Bazley's projection for a perturbed oscillator on the line

(a) A particle on the line has H = −d²/dx² + V with V = V₀ + P, V₀ = x²/4 and P = 12/(x⁴ + 1) (ħ²/2m = 1). E₀ is its lowest energy. Bound E₀ from below using only matrix elements of 1/P.
(b) As in (a), with P = 12/(x⁴ + 2).

Bounds are rounded outwards (lower ones down, upper ones up). Gaps and percentages come from the rounded numbers as printed.

(a) The ground state has no node, so work among even states. By symmetry all formulas are written for x > 0.

With V₀ alone the levels are eₙ = (1/2)(4n + 1), so E₀ ≥ 1/2. As P > 0, Cauchy–Schwarz gives P ≥ Σ|φᵢ⟩(M⁻¹)ᵢⱼ⟨φⱼ| over the first few eigenfunctions, with Mᵢⱼ = (φᵢ, φⱼ/P). This leaves all other levels unmoved. Here 1/P = x⁴/12 + 1/12. In units of ‖φ₀‖², integrals are averages over e^(−x²/2), with ⟨xⁿ⁺²⟩/⟨xⁿ⟩ = n + 1.

Start with φ₀ = e^(−x²/4):
  M₀₀ = ⟨1/12 + x⁴/12⟩ = 1/12 + 1/4 = 1/3
The lowest level moves to 1/2 + 3 = 7/2, but e₁ = 5/2 stays put and caps the bound.

Add φ₁ = (1 − x²)e^(−x²/4), of energy 5/2 and squared norm 2:
  M₀₁ = ⟨1/12 − x²/12 + x⁴/12 − x⁶/12⟩ = 1/12 − 1/12 + 1/4 − 5/4 = −1
  M₁₁ = ⟨1/12 − x²/6 + x⁴/6 − x⁶/6 + x⁸/12⟩ = 1/12 − 1/6 + 1/2 − 5/2 + 35/4 = 20/3
On this span the operator is diag(e) + M⁻¹diag(‖φ‖²) = [[131/22, 18/11], [9/11, 67/22]]. Its characteristic equation 44E² − 396E + 739 = 0 has no root below 2.64, which is under e₂ = 9/2 and so bounds E₀.

Add φ₂ = (1 − 2x² + x⁴/3)e^(−x²/4), of energy 9/2 and squared norm 8/3:
  M₀₂ = ⟨1/12 − x²/6 + x⁴/9 − x⁶/6 + x⁸/36⟩ = 1/12 − 1/6 + 1/3 − 5/2 + 35/12 = 2/3
  M₁₂ = ⟨1/12 − x²/4 + 5x⁴/18 − 5x⁶/18 + 7x⁸/36 − x¹⁰/36⟩ = 1/12 − 1/4 + 5/6 − 25/6 + 245/12 − 105/4 = −28/3
  M₂₂ = ⟨1/12 − x²/3 + 17x⁴/36 − 4x⁶/9 + 43x⁸/108 − x¹⁰/9 + x¹²/108⟩ = 1/12 − 1/3 + 17/12 − 20/3 + 1505/36 − 105 + 385/4 = 248/9
On this span the operator is diag(e) + M⁻¹diag(‖φ‖²) = [[2099/286, 432/143, 12/13], [216/143, 1069/286, 6/13], [9/26, 9/26, 123/26]]. Its characteristic equation 1144E³ − 18084E² + 85562E − 122163 = 0 has no root below 2.73, which is under e₃ = 13/2 and so bounds E₀.

Upper bound. Take ψ = (1 + x⁴)φ with φ = e^(−x²/3), where the prefactor cancels the denominator of P. Averaging over the normalized φ², ⟨xⁿ⁺²⟩/⟨xⁿ⟩ = 3(n + 1)/4, so ⟨x²⟩ = 3/4, ⟨x⁴⟩ = 27/16, ⟨x⁶⟩ = 405/64, ⟨x⁸⟩ = 8505/256 and ⟨x¹⁰⟩ = 229635/1024. Then
  norm = ⟨x⁸ + 2x⁴ + 1⟩ = 8505/256 + 27/8 + 1 = 9625/256
  kinetic = ⟨4x¹⁰/9 − 16x⁸/3 + 152x⁶/9 − 16x⁴/3 + 4x²/9⟩ = 25515/256 − 2835/16 + 855/8 − 9 + 1/3 = 15889/768
  potential = ⟨x¹⁰/4 + x⁶/2 + 12x⁴ + x²/4 + 12⟩ = 229635/4096 + 405/128 + 81/4 + 3/16 + 12 = 375459/4096
and E₀ ≤ (15889/768 + 375459/4096)/(9625/256) < 2.989.

So 2.730 ≤ E₀ ≤ 2.989, a gap of 11% of the shift that P causes (2.37). Numerically (uncertified) E₀ ≈ 2.8739. On the same scale the lower bounds 0.500, 2.500, 2.640 and 2.730 miss it by 100%, 16%, 9.9% and 6.1%, and the upper by 4.9%.

(b) With V₀ alone the levels are eₙ = (1/2)(4n + 1), so E₀ ≥ 1/2. Here 1/P = x⁴/12 + 1/6.

Start with φ₀ = e^(−x²/4):
  M₀₀ = ⟨1/6 + x⁴/12⟩ = 1/6 + 1/4 = 5/12
The lowest level moves to 1/2 + 12/5 = 29/10, but e₁ = 5/2 stays put and caps the bound.

Add φ₁ = (1 − x²)e^(−x²/4), of energy 5/2 and squared norm 2:
  M₀₁ = ⟨1/6 − x²/6 + x⁴/12 − x⁶/12⟩ = 1/6 − 1/6 + 1/4 − 5/4 = −1
  M₁₁ = ⟨1/6 − x²/3 + x⁴/4 − x⁶/6 + x⁸/12⟩ = 1/6 − 1/3 + 3/4 − 5/2 + 35/4 = 41/6
On this span the operator is diag(e) + M⁻¹diag(‖φ‖²) = [[1117/266, 144/133], [72/133, 785/266]]. Its characteristic equation 532E² − 3804E + 6281 = 0 has no root below 2.58, which is under e₂ = 9/2 and so bounds E₀.

Add φ₂ = (1 − 2x² + x⁴/3)e^(−x²/4), of energy 9/2 and squared norm 8/3:
  M₀₂ = ⟨1/6 − x²/3 + 5x⁴/36 − x⁶/6 + x⁸/36⟩ = 1/6 − 1/3 + 5/12 − 5/2 + 35/12 = 2/3
  M₁₂ = ⟨1/6 − x²/2 + 17x⁴/36 − 11x⁶/36 + 7x⁸/36 − x¹⁰/36⟩ = 1/6 − 1/2 + 17/12 − 55/12 + 245/12 − 105/4 = −28/3
  M₂₂ = ⟨1/6 − 2x²/3 + 31x⁴/36 − 5x⁶/9 + 11x⁸/27 − x¹⁰/9 + x¹²/108⟩ = 1/6 − 2/3 + 31/12 − 25/3 + 385/9 − 105 + 385/4 = 250/9
On this span the operator is diag(e) + M⁻¹diag(‖φ‖²) = [[74465/15826, 13968/7913, 4128/7913], [6984/7913, 53989/15826, 2784/7913], [1548/7913, 2088/7913, 74409/15826]]. Its characteristic equation 63304E³ − 811452E² + 3320966E − 4279485 = 0 has no root below 2.647, which is under e₃ = 13/2 and so bounds E₀.

Upper bound. Take ψ = (2 + 2x² + x⁴ + x⁶)φ with φ = e^(−x²/2), where the prefactor cancels the denominator of P. Averaging over the normalized φ², ⟨xⁿ⁺²⟩/⟨xⁿ⟩ = (n + 1)/2, so ⟨x²⟩ = 1/2, ⟨x⁴⟩ = 3/4, ⟨x⁶⟩ = 15/8, ⟨x⁸⟩ = 105/16, ⟨x¹⁰⟩ = 945/32, ⟨x¹²⟩ = 10395/64 and ⟨x¹⁴⟩ = 135135/128. Then
  norm = ⟨x¹² + 2x¹⁰ + 5x⁸ + 8x⁶ + 8x⁴ + 8x² + 4⟩ = 10395/64 + 945/16 + 525/16 + 15 + 6 + 4 + 4 = 18131/64
  kinetic = ⟨x¹⁴ − 10x¹² + 21x¹⁰ + 16x⁸ + 24x⁶ + 8x⁴ + 4x²⟩ = 135135/128 − 51975/32 + 19845/32 + 105 + 45 + 6 + 2 = 26839/128
  potential = ⟨x¹⁴/4 + x¹²/2 + 5x¹⁰/4 + 14x⁸ + 26x⁶ + 38x⁴ + 49x² + 24⟩ = 135135/512 + 10395/128 + 4725/128 + 735/8 + 195/4 + 57/2 + 49/2 + 24 = 307039/512
and E₀ ≤ (26839/128 + 307039/512)/(18131/64) < 2.857.

So 2.647 ≤ E₀ ≤ 2.857, a gap of 9.4% of the shift that P causes (2.24). Numerically (uncertified) E₀ ≈ 2.7444. On the same scale the lower bounds 0.500, 2.500, 2.580 and 2.647 miss it by 100%, 11%, 7.3% and 4.3%, and the upper by 5.0%.